The fifth electron miniband of a GaAs/AlGaAs superlattice with eight layers in 28 nm

At zero in-plane momentum, an electron's envelope u(z) has H = −(d/dz) p (d/dz) + V, with p = (38.1/m) meV nm² for a relative mass m. These model layers repeat without end:

layer | material | d (nm) | V (meV) | m
1 | Al0.4Ga0.6As | 1 | 330 | 0.1
2 | GaAs | 7 | 0 | 0.067
3 | Al0.4Ga0.6As | 2 | 330 | 0.1
4 | GaAs | 5 | 0 | 0.067
5 | Al0.4Ga0.6As | 1.5 | 330 | 0.1
6 | GaAs | 5 | 0 | 0.067
7 | Al0.4Ga0.6As | 1.5 | 330 | 0.1
8 | GaAs | 5 | 0 | 0.067

Enclose miniband 5 for all Bloch vectors, in meV.

All bounds are rounded outwards (lower ones down, upper ones up). Widths, gaps and percentages come from the printed bounds.

A free (Neumann) cut lets u jump, so it can only lower the levels. A hard (Dirichlet) one forces u = 0, and can only raise them. Neither leaves any dependence on the Bloch vector. Cutting all eight interfaces leaves boxes with levels V + p(jπ/d)², from j = 0 if free and j = 1 if hard. Here p ≈ 381.00, 568.66, 381.00, 568.66, 381.00, 568.66, 381.00, 568.66 and pπ²/d² ≈ 3760.3, 114.54, 940.08, 224.50, 1671.3, 224.50, 1671.3, 224.50. Rounded outwards, the free levels start 0, 0, 0, 0, 114, 224 and the hard ones 115, 225, 225, 225, 459, 898.

Cutting through the middles of layers 1, 3, 5 and 7 leaves four wells.

between layers | lowest free levels ≥ | lowest hard levels ≤
1 and 3 | 36.8, 168.9, 417.6 | 71.7, 289.9, 660.8
3 and 5 | 60.7, 265.6 | 111.3, 456.4
5 and 7 | 56.7, 262.1 | 117.8, 482.1
7 and 1 | 50.4, 258.1 | 127.4, 518.8

Sorted, these put miniband 5 in [168.9, 289.9] and miniband 6 above 258.1, which doesn't separate them.

Each level is certified by a count. A layer's solution with end values u and w gives ⟨H − E⟩ = a(u² + w²) − 2buw, where q = √(|E − V|/p), a = pq cot qd and b = pq/sin qd (hyperbolic if E < V). Adding these forms gives an exact Schur complement, a cyclic matrix in which neighbouring interfaces couple by −b (the last by +b if u is antiperiodic). So the levels below E number Σ ⌊qd/π⌋, over layers with E > V, plus that matrix's negative pivots (Wittrick–Williams).

By Floquet theory the bottom of miniband 5 is the fifth periodic level. At E = 209.6, with p and q unrounded in the later columns:

layer | E − V | q | qd | a | b
1 | −120.4 | 0.5621 | 0.562 | 420.31 | 361.65
2 | 209.6 | 0.6071 | 4.250 | 172.16 | −385.79
3 | −120.4 | 0.5621 | 1.124 | 264.73 | 155.59
4 | 209.6 | 0.6071 | 3.036 | −3244.14 | 3262.46
5 | −120.4 | 0.5621 | 0.843 | 311.53 | 226.22
6 | 209.6 | 0.6071 | 3.036 | −3244.14 | 3262.46
7 | −120.4 | 0.5621 | 0.843 | 311.53 | 226.22
8 | 209.6 | 0.6071 | 3.036 | −3244.14 | 3262.46

From the interface before layer 1, the diagonal is −2823.83, 592.47, 436.89, −2979.41, −2932.61, −2932.61, −2932.61, −2932.61 and the corner entry −3262.46. These rounded entries have pivots −2824, 639, 204, −3098, 503, −3034, 575, 1.1, of the same signs as the exact ones, so the count is 1 + 3 = 4 and the bottom is above 209.6.

The top of miniband 5 is the fifth antiperiodic level. At E = 215.8:

layer | E − V | q | qd | a | b
1 | −114.2 | 0.5475 | 0.547 | 418.33 | 362.61
2 | 215.8 | 0.6160 | 4.312 | 148.19 | −380.36
3 | −114.2 | 0.5475 | 1.095 | 261.17 | 157.16
4 | 215.8 | 0.6160 | 3.080 | −5693.41 | 5704.17
5 | −114.2 | 0.5475 | 0.821 | 308.69 | 227.55
6 | 215.8 | 0.6160 | 3.080 | −5693.41 | 5704.17
7 | −114.2 | 0.5475 | 0.821 | 308.69 | 227.55
8 | 215.8 | 0.6160 | 3.080 | −5693.41 | 5704.17

From the interface before layer 1, the diagonal is −5275.08, 566.52, 409.36, −5432.24, −5384.72, −5384.72, −5384.72, −5384.72 and the corner entry 5704.17. These rounded entries have pivots −5275, 591, 165, −5582, 444, −5501, 530, −3.0, of the same signs as the exact ones, so the count is 1 + 4 = 5 and the top is below 215.8.

Bisecting on the same count gives the levels for each choice of cut:

cut at | bottom ≥ | top ≤ | excess over the last row's width | time
every interface | 114 | 459 | 5584% | –
every barrier | 168.9 | 289.9 | 1893% | 0.9 s
middle of layer 1 only | 185.9 | 251.1 | 974% | 0.1 s on average
middle of layer 2 only | 110 | 216 | 1646% | –
middle of layer 3 only | 198.2 | 231.5 | 449% | –
middle of layer 4 only | 112 | 278 | 2635% | –
middle of layer 5 only | 209.50 | 215.87 | 4.9% | –
middle of layer 6 only | 109 | 282 | 2750% | –
middle of layer 7 only | 206.3 | 220.1 | 127% | –
middle of layer 8 only | 112 | 274 | 2569% | –
no cut | 209.64 | 215.71 | – | 0.1 s

The free cut in layer 1 loses about 24 at the bottom. Adding γu² just after it and subtracting γu² just before it changes nothing in the uncut crystal, but makes the bound 200.84 at γ = 110, 209.57 at γ = 230 and 162.87 at γ = 450 meV nm. These γ are chosen from the uncut crystal's edge state, as about half, once and twice its p(du/dz)/u ≈ 225 there.

With no cut, the bottom is also at most 209.65 and the top at least 215.70, so the width lies in [6.05, 6.07]. Miniband 4 ends in [109.29, 109.30], so the gap below lies in [100.34, 100.36]. Miniband 6 starts in [282.97, 282.98], so the gap above lies in [67.26, 67.28].